Replacing the long-range repulsion in the dianion of [4]dendralene by a short-range lower bound

The neutral parent is C₈H₁₀, with the SMILES C=CC(=C)C(=C)C=C. Its eight carbons, numbered in that order, have one π orbital each, and the seven bonds are 1–2–3–4, 5–6, 7–8, 3–5 and 5–7. The Hamiltonian is H = −Σ tᵢⱼhᵢⱼ + U Σ nᵢ↑nᵢ↓ + Σ Vᵢⱼ(nᵢ − 1)(nⱼ − 1), where hᵢⱼ = Σσ (c†ᵢσ cⱼσ + h.c.) hops along a bond. The hopping tᵢⱼ is 2.2 eV on 2–3, 3–5 and 5–7, and 2.6 eV on the other bonds, with U = 8 eV. The geometry is idealized as flat, with bonds of 1.4 Å and 120° angles; 1–2–3–5, 2–3–5–7 and 3–5–7–8 are trans. The last sum has each pair of atoms once. At r Å apart, Vᵢⱼ is the screened form U/(2√(1 + 0.6117r²)) rounded to 0.01 eV, which at the shortest distances gives 2.70 eV at 1.40 Å, 1.87 eV at 2.42 Å and 1.66 eV at 2.80 Å.

E₀ is the lowest energy of this finite Pariser–Parr–Pople model with 10 π electrons. How much of the repulsion can a short-range model keep, while staying below it as an operator?

Bounds are rounded outwards (lower ones down, upper ones up), and the uniform repulsion W is rounded down. Errors come from the printed numbers.

Up to one-body terms the repulsion is ½Σᵢⱼ Vᵢⱼnᵢnⱼ, with Vᵢᵢ = U. Its rows for inequivalent atoms are:
atom 1: 8.00, 2.70, 1.87, 1.66, 1.31, 1.16, 1.02, 0.82
atom 2: 2.70, 8.00, 2.70, 1.87, 1.87, 1.66, 1.31, 1.02
atom 3: 1.87, 2.70, 8.00, 2.70, 2.70, 1.87, 1.87, 1.31
atom 4: 1.66, 1.87, 2.70, 8.00, 1.87, 1.31, 1.66, 1.16

Put xᵢ = nᵢ − ρᵢ, with ρ = (1.31, 1.19, 1.15, 1.35, 1.15, 1.35, 1.19, 1.31) rounded from the symmetry-averaged density of H's numerical ground state, so that Σxᵢ = 0; all eigenvalues below are on such neutral vectors. If V − W is positive semidefinite on them, dropping ½x·(V − W)x can only lower the energy. This is Onsager's argument, and it leaves the repulsion W and a one-body potential. The simpler model's ground state, tried in the full H, also gives an upper bound. A uniform on-site W can be as large as V's least eigenvalue, 4.639 eV, whose charge pattern is (0.12, −0.31, 0.58, −0.23, −0.58, 0.23, 0.31, −0.12). With W = 4.63 eV, the dropped term's mean in H's numerical ground state is spread over V's eigenvectors as follows.

eigenvalue v | ⟨x²⟩ along it | ½(v − 4.63)⟨x²⟩
4.639 | 0.6241 | 0.003
4.926 | 0.5755 | 0.085
5.383 | 0.4808 | 0.181
5.628 | 0.4577 | 0.228
6.725 | 0.2340 | 0.245
6.856 | 0.2719 | 0.303
9.113 | 0.0826 | 0.185

A small semidefinite program then chooses, for each of three ranges, a W that is positive semidefinite on neutral vectors and makes that mean nearly least, and V − W ⪰ 0 is checked exactly after rounding. The table has one entry of each symmetry class where some W isn't 0.

atom or pair | V | W on-site | W up to one bond | W up to two bonds
1 | 8.00 | 5.42 | 6.46 | 7.00
2 | 8.00 | 4.54 | 5.89 | 6.68
3 | 8.00 | 4.26 | 5.14 | 5.84
4 | 8.00 | 5.46 | 5.65 | 5.22
1–2 | 2.70 | 0 | 1.01 | 1.67
2–3 | 2.70 | 0 | 0.39 | 1.03
3–4 | 2.70 | 0 | 0.26 | 0.37
3–5 | 2.70 | 0 | 0.34 | 0.79
1–3 | 1.87 | 0 | 0 | 0.36
2–4 | 1.87 | 0 | 0 | 0.18
2–5 | 1.87 | 0 | 0 | 0.21
3–6 | 1.87 | 0 | 0 | 0.13

Each interacting model's energy is certified by Cholesky factorization in every spin sector, in about 0.8 s. The best determinant found, which breaks spin symmetry with |n↑ − n↓| up to 0.47, gives 2.394 eV, which is 0.948 eV above the last row's upper bound. Errors are measured from that bound, as shares of this correlation energy.

W | largest eigenvalue of V − W | dropped term's mean in H's state | Σ⟨nᵢ↑nᵢ↓⟩ in the simpler model | E₀ ≥ | E₀ ≤ | lower bound's error
none (Hartree) | 9.11 | 7.542 | 3.16 | −7.283 | 3.267 | 921%
uniform on-site | 4.48 | 1.230 | 2.70 | 0.153 | 1.522 | 136%
on-site | 4.17 | 0.936 | 2.68 | 0.469 | 1.495 | 103%
up to one bond | 2.25 | 0.317 | 2.66 | 1.112 | 1.464 | 35%
up to two bonds | 1.88 | 0.227 | 2.65 | 1.208 | 1.457 | 25%
all of V | 0.00 | 0.000 | 2.64 | 1.445 | 1.446 | –

Cutting V off in the fluctuations x, while keeping the one-body potential, isn't safe. Taking U alone or U and the bonds' Vᵢⱼ as W leaves least eigenvalues of −3.36 and −3.44 eV in V − W, and gives energies of about 4.568 and 1.784 eV, both above E₀.